Bose–Hubbard model on the two-sublattice bcc lattice at filling 1

Each site of the infinite two-sublattice bcc lattice (A sites at the corners of cubes and B sites at their centres) holds any number of bosons, n = b†b. An A site (1/2 of all) has 8 neighbours, and a B site has 8 neighbours.
H = −Σ_⟨ij⟩ K_ij + Σ u_i, with K_ij = b_i†b_j + h.c. and u = 8n(n − 1), to which B sites add 6n.
Bound e, the lowest energy per site at mean density ⟨n⟩ = 1.

Bounds and percentage ranges are rounded outwards (lower ends down, upper ends up). Gaps and other percentages come from the printed numbers.

Anderson's bound writes H as a sum of overlapping cluster Hamiltonians h, each at least its lowest level. A chemical potential handles the density: replacing u by v = u − 1.3n shifts e by −1.3. Each h conserves N = Σ n, so small N can be diagonalized (levels at or near the minimum are rounded down, to certified floors). For the tail of large N, h is bounded by a sum of one-site floors, since ±K_ij ≤ n_i + n_j.
A bond, from A to B, has h = −K₁₂ + (1/8)v₁ + (1/8)v₂. On |0, 2⟩, |1, 1⟩, |2, 0⟩ it is [3.175, −√2, 0; −√2, 0.425, −√2; 0, −√2, 1.675]. For N = 0…2 the lowest levels are 0, −0.856, −0.8598. For whole n the floor is n² − 2.1625n ≥ n − 2.325 on A and n² − 1.4125n ≥ n − 1.4125 on B, so h ≥ N − 3.7375, which is at least −0.7375 from N = 3 on. So e ≥ 1.3 + 4 × (−0.8598) ≥ −2.140.

For the star of bonds around an A site, let h be 0.63u − 3.91n at the centre, plus the mean of 0.53u − 2.62n − 4.64K over its 8 neighbours. For N = 0…11 the lowest levels are 0, −4.499, −5.475, −6.199, −6.746, −7.147, −7.416, −7.56, −7.5768, −7.461, −7.207, −6.81, and none is below −6.274 from there to N = 17. For whole n the floor is 5.04n² − 13.59n ≥ 1.4n − 9.95 on the centre and 0.53n² − 1.04n ≥ 1.4n − 2.76 on each of 8 tips, so h ≥ 1.4N − 32.03, which is at least −6.83 from N = 18 on.
For the star of bonds around a B site, let h be 0.47u − 3.22n at the centre, plus the mean of 0.37u − 1.93n − 3.36K over its 8 neighbours. For N = 0…13 the lowest levels are 0, −1.511, −2.384, −3.086, −3.675, −4.171, −4.582, −4.909, −5.149, −5.296, −5.3432, −5.291, −5.142, −4.899, and none is below −4.566 from there to N = 20. For whole n the floor is 3.76n² − 7.52n ≥ 0.82n − 4.58 on the centre and 0.37n² − 1.03125n ≥ 0.82n − 2.22375 on each of 8 tips, so h ≥ 0.82N − 22.37, which is at least −5.15 from N = 21 on.
The stars add up to H with u replaced by u − 5.84n, so e ≥ 5.84 + 1/2 × (−7.5768) + 1/2 × (−5.3432) ≥ −0.620.

Trial states bound e from above. The best Gutzwiller product of one-site states that was found has probabilities P(0), P(1), … ≈ 0.122, 0.621, 0.238, 0.018, 0.001, <0.001, … with |⟨b⟩| = 0.94 on A, and 0.292, 0.577, 0.124, 0.007, <0.001, … with |⟨b⟩| = 0.84 on B. From its unrounded amplitudes, on-site energy 6.0664 and hopping −6.3209 give e ≤ −0.254. Products of clusters of 2 sites, holding 1/8 of the bonds, give −0.265. Those of 4 sites, holding 1/4 of the bonds, give −0.276.

In the table, a cluster's bonds first have equal weights within a class, each with its share of its ends. Then each u, n and bond gets its own weight. The chemical potential is optimized for every entry. Sectors up to the listed N are certified one by one, on symmetric states, which hold the lowest level by Perron–Frobenius. Gaps from the reweighted bounds to −0.276 are relative to T = 6.33, the size of the hopping energy in the cluster product.
clusters | sites | N ≤ | states in the largest sector | e ≥ (equal) | e ≥ (reweighted) | gap | seconds
bonds | 2 | 24 | 25 | −2.139 | −2.139 | 29% | 0.1
4-rings | 4, 4, 4 | 8 | 55 | −1.185 | −1.185 | 14% | 0.2
stars | 9, 9 | 25 | 6035 | −0.630 | −0.620 | 5.4% | 8

Once averaged over the lattice's symmetries, a state has the same ⟨n⟩, ⟨u⟩ and ⟨K⟩ throughout each class, and reweighting exploits that. The optimum of the equally weighted stars has these uncertified averages:
part | averages | its best share of the class's u or K
α: 1 A site of degree 8 | ⟨n⟩ = 1.15, ⟨u⟩ = 4.68 | 0.63
β: 8 B sites of degree 1 | ⟨n⟩ = 0.86, ⟨u⟩ = 7.19 | 0.53
8 bonds α–β | ⟨K⟩ = 1.63 | 0.58
γ: 1 B site of degree 8 | ⟨n⟩ = 0.85, ⟨u⟩ = 7.33 | 0.47
δ: 8 A sites of degree 1 | ⟨n⟩ = 1.14, ⟨u⟩ = 4.21 | 0.37
8 bonds γ–δ | ⟨K⟩ = 1.61 | 0.42
After reweighting, ⟨u⟩ = 4.43 on A sites, ⟨u⟩ = 7.31 on B sites and ⟨K⟩ = 1.62 on bonds. Leaving the weights of n, of u or of the bonds unoptimized gives −0.624, −0.629 or −0.621. With all weights free, also making equivalent sites agree on every P(n) up to n = 4 adds nothing visible. Thus −0.620 ≤ e ≤ −0.276, and the Gutzwiller bound is too high by 0.34% to 5.8% of T.

With the hopping scaled by s, using reweighted 4-rings:
s | e ≥ | Gutzwiller e ≤ | its largest |⟨b⟩|
1/4 | 2.700 | 3.000 | 0
1/2 | 1.784 | 2.486 | 0.74
3/4 | 0.416 | 1.246 | 0.88
5/4 | −2.906 | −1.890 | 0.97
3/2 | −4.696 | −3.609 | 0.99
2 | −8.398 | −7.199 | 1.00
As e is concave in s, the true hopping energy at s = 1 is at least (−8.398 + 0.276)/1 = −8.122 and at most (−0.276 − 1.784)/0.5 = −4.12.